A moment hierarchy for spins 5/2 on a 12-site fragment of the simple cubic lattice

All 12 sites have spin s = 5/2. H = Σ J Sᵢ·Sⱼ over 16 bonds:
J = 1 on 1–2, 1–7, 2–8, 3–4, 3–5, 4–6, 5–6, 5–7, 5–11, 6–8, 6–12, 7–8, 7–9, 8–10, 9–10, 11–12
It has 2.2×10⁹ states and 16 site symmetries. Enclose its ground-state energy E₀.

Bounds are rounded outwards (lower ones down, upper ones up). Gaps and percentages come from the printed bounds.

Luttinger–Tisza. As a matrix, J + diag(μ) ⪰ 0 for μ = 2 on {1,2,3,4,9,10,11,12} and 4 on {5,6,7,8}. Then H + ½Σ μSᵢ² is a sum of squares, and E₀ ≥ −½Σ μ s(s+1) = −½(8×2×8.75 + 4×4×8.75) ≥ −140.00. With s² instead, unentangled states have ⟨H⟩ ≥ −100.00.

Or split H into solvable pieces and their symmetry images, and add up the minima. S(A) sums the spins on the sites A:
  0.5 S₅·S(3,6,7,11) ≥ −0.5×(5/2)×(10 + 1) = −13.75; likewise S₆·S(4,5,8,12), S₇·S(1,5,8,9) and S₈·S(2,6,7,10)
  0.5 S₁·S(2,7) ≥ −0.5×(5/2)×(5 + 1) = −7.5 [8 images]
Pairs in several pieces get their full J: 2×0.5 = 1 on 1–2, 1–7, 5–6, 5–7 (and pairs equivalent by symmetry). So E₀ ≥ −4×13.75 − 8×7.5 = −115. Luttinger–Tisza's optimum would make 0.5 S₅·S(3,6,7,11) ≈ −17.5, below its minimum.

From above, couple spins of sizes a and b to c (a ⊗ b → c), step by step. In a coupled state Sᵢ acts as gᵢS(A) (projection theorem), with g = 1 at first. Joining A to B adds the energy K times the product S(A)·S(B), where K = Σ J gᵢgⱼ over the bonds between them:
  Align S(1,5,8,9) to 10: g = 1/4.
  Align S(2,3,6,10,11) to 25/2: g = 1/5.
  Align S(4,12) to 5: g = 1/2.
  S(1,5,8,9) with S₇, 10 ⊗ 5/2 → 15/2: product (63.75 − 110 − 8.75)/2 = −27.5, K = 4×1×(1/4) = 1, energy −27.5; g scales by (110 − 27.5)/63.75 = 22/17 and −5/17.
  S(2,3,6,10,11) with S(4,12), 25/2 ⊗ 5 → 15/2: product (63.75 − 168.75 − 30)/2 = −67.5, K = 4×1×(1/5)×(1/2) = 0.4, energy −27; g scales by (168.75 − 67.5)/63.75 = 27/17 and −10/17.
  S(1,5,7,8,9) with S(2,3,4,6,10,11,12), 15/2 ⊗ 15/2 → 0: product (0 − 63.75 − 63.75)/2 = −63.75, K = 8×1×(27/85)×(11/34) = 1188/1445, energy −891/17.
So E₀ ≤ −27.5 − 27 − 891/17 = −3635/34, with S = 0.

Matrix-product states of spin 0 keeping 10, 30 and 100 multiplets (1 s) certify E₀ ≤ −110.99, −111.1031 and −111.1043. From below, minimize ⟨H⟩ over moments that obey ⟨O†O⟩ ≥ 0 for O in a growing span of operators, and two commutator conditions that any ground state meets. Quadratics are Sᵢ·Sⱼ, Sᵢ×Sⱼ and the symmetric traceless tensors SᵢᵃSⱼᵇ (also with i = j). Gaps are relative to the best trial energy, −111.1043:
  the identity and the 12 spins, which is Luttinger–Tisza with the best μ (12 moments, <0.1 s): E₀ ≥ −140.00, gap 26%
  + quadratics on the 16 bonds (86 moments, <0.1 s): E₀ ≥ −111.88, gap 0.70%
  + quadratics on 38 pairs within distance 2 (196 moments, 0.1 s): E₀ ≥ −111.31, gap 0.19%
  + quadratics on all 66 pairs (243 moments, 0.2 s): E₀ ≥ −111.27, gap 0.15%
  + ⟨[H, Sᵢ·Sⱼ×Sₖ]⟩ = 0 (243 moments, 0.1 s): E₀ ≥ −111.25, gap 0.13%
  + ⟨[O†, [H, O]]⟩ ≥ 0 (243 moments, 0.6 s): E₀ ≥ −111.21, gap 0.095%
  + Sᵢ(Sⱼ·Sₖ) and Sᵢ·Sⱼ×Sₖ on connected sites (826 moments, 2 s): E₀ ≥ −111.1139, gap 0.0086%
So −9.25950 ≤ E₀/12 ≤ −9.25869. Entanglement gains at least −100 + 111.1043 = 11.1043, and the enclosure's width, 0.0096, is 0.086% of that.

The quadratics gain 28.73 in reaching −111.27. That bound falls to −113.33 (7% of the gain lost) without Sᵢ·Sⱼ, falls to −130.63 (67% of the gain lost) without Sᵢ×Sⱼ and barely changes without the tensors.

Uncertified mean ⟨Sᵢ·Sⱼ⟩ in the last relaxation (trial state in brackets), for 52 of the 66 pairs:
  distance 1: −7.56 (−7.56) on 4 pairs like 1–2, −6.85 (−6.85) on 8 pairs like 1–7, −6.64 (−6.64) on 2 pairs like 5–6, −6.37 (−6.37) on 2 pairs like 5–7
  distance 2: 5.63 (5.63) on 8 pairs like 1–5, 6.10 (6.10) on 8 pairs like 1–8, 5.84 (5.84) on 4 pairs like 1–9
  distance 3: −5.53 (−5.53) on 8 pairs like 1–3
  distance 4: 5.39 (5.40) on 8 pairs like 1–4
The pieces' gap of 3.5% arises as the trial state's unrounded correlations give 0.5 S₅·S(3,6,7,11) ≈ −13.36 against −13.75 and 0.5 S₁·S(2,7) ≈ −7.21 against −7.5.

With ⟨H⟩ at most the trial energy, quadratics and commutators certify that in any ground state ⟨Sᵢ·Sⱼ⟩, averaged over the 2 pairs like 5–7, is in [−6.45, −6.26], below the unentangled limit −6.25. Likewise S(S+1) ≤ 0.7, so the total spin is 0. As no loop is frustrated, Lieb–Mattis agrees.